The ground-state spin of spins 3/2 on a square prism with all its sides capped

All 12 sites have spin s = 3/2. H = Σ J Sᵢ·Sⱼ over 28 bonds:
J = 2 on 1–2, 1–4, 2–3, 3–4, 5–6, 5–8, 6–7, 7–8
J = 1 on 1–5, 1–9, 1–12, 2–6, 2–9, 2–10, 3–7, 3–10, 3–11, 4–8, 4–11, 4–12, 5–9, 5–12, 6–9, 6–10, 7–10, 7–11, 8–11, 8–12
Without diagonalizing, which total spin from 0 to 18 has the least energy E(S)? M is the total Sᶻ.

Bounds are rounded outwards (lower ones down, upper ones up). Differences and the percentage come from the printed bounds.

Lieb–Mattis fails on the loop 1–2–9–1, with its 3 antiferromagnetic bonds. A best collinear state turns 2, 4, 5, 7 down and frustrates 1–9, 1–12, 3–10, 3–11, 6–9, 6–10, 8–11, 8–12, for an energy −81 + 2×18 = −45 and |M| = 6. Others tie with it at |M| = 0 and 3.

S(A) sums the spins on the sites A, and a ⊗ b → c gives the sizes of two spins and of their sum. In a coupled state Sᵢ acts as gᵢS(A) (projection theorem), with g = 1 at first. Joining A to B adds the energy K times the product S(A)·S(B), where K = Σ J gᵢgⱼ over the bonds between them:
  Align S(1,3,6,8) to 6: g = 1/4.
  Align S(2,4,5,7) to 6: g = 1/4.
  Align S(9,10,11,12) to 6: g = 1/4.
  S(1,3,6,8) with S(2,4,5,7), 6 ⊗ 6 → 2: product (6 − 42 − 42)/2 = −39, K = 8×2×(1/4)×(1/4) + 4×1×(1/4)×(1/4) = 1.25, energy −48.75; g scales by 1/2 and 1/2.
  S(1…8) with S(9,10,11,12), 2 ⊗ 6 → 4: product (20 − 6 − 42)/2 = −14, K = 16×1×(1/8)×(1/4) = 0.5, energy −7.
So min E ≤ −48.75 − 7 = −55.75, with S = 4. A matrix-product state certifies E(4) ≤ −58.24. Any sector with a lower bound above that is out.

Split H − 5M into solvable pieces and their symmetry images, whose minima add up to a lower bound. M′ is a piece's own M:
  0.5 S₁·S(2,4,5) is least at 3/2 ⊗ 9/2 → 3: 0.5×(−8.25) = −4.125 [8 images]
  0.5 S(1,2,9)² − 2.5M′ is least at spin 3/2: 0.5×3.75 − 2.5×(3/2) = −1.875 [8 images]
Bonds in several pieces get their full J: 1 + 2×0.5 = 2 on 1–2; 2×0.5 = 1 on 1–5 (and bonds equivalent by symmetry). The pieces' fields total 2×2.5 = 5 on every site. Subtract the squares' s(s+1) terms, 45. The sum is −8×4.125 − 8×1.875 − 45 = −93, so at M = S, E(S) ≥ −93 + 5S. That reaches −58.24 at S ≈ 6.95, and excludes S ≥ 7.

A moment bound minimizes ⟨H⟩ requiring only ⟨O†O⟩ ≥ 0 for spin polynomials O of a given degree (at degree 3, scalars and vectors on connected sites), and that S² acts as S(S+1) in the moments used. Optimality adds two facts about a sector's lowest state: ⟨[H, Sᵢ·Sⱼ×Sₖ]⟩ = 0, and ⟨[O, [H, O]]⟩ ≥ 0 for O = Σ c Sᵢ·Sⱼ. Certified bounds on E(S) (costs are for S = 4), with a dash where one wasn't run:
S | multiplets | degree 1 (9 moments, <0.1 s) ≥ | degree 2 (189, 0.2 s) ≥ | + optimality (189, 0.3 s) ≥ | + degree 3 (1768, 6 s) ≥ | trial ≤
0 | 52,844 | −80.001 | −59.539 | −59.348 | −58.520 | −58.086
1 | 149,226 | −80.101 | −59.568 | −59.409 | −58.609 | −57.910
2 | 220,286 | −80.301 | −59.505 | −59.355 | −58.695 | −57.781
3 | 256,816 | −80.601 | −59.379 | −59.261 | −58.745 | −58.155
4 | 258,192 | −80.981 | −59.127 | −59.005 | −58.520 | −58.240
5 | 231,308 | −80.570 | −57.939 | −57.828 | −57.402 | −57.212
6 | 187,396 | −78.900 | −55.398 | – | – | –
The spins not listed are already excluded.

Degree 1 removes none; degree 2 removes S = 5 and 6; optimality removes none; degree 3 removes none. E(4) is enclosed to 0.28 (0.48% of 58.24). The bounds don't decide among S = 0 to 4. The trial energy for S = 3 is 0.085 above that for 4, and E(3) is enclosed to 0.59.

Uncertified mean ⟨Sᶻᵢ⟩ at M = S = 4 in the last relaxation (trial state in brackets): −0.17 (−0.18) on {1…8}, 1.34 (1.37) on {9,10,11,12}. Over all sites they add up to M, apart from rounding.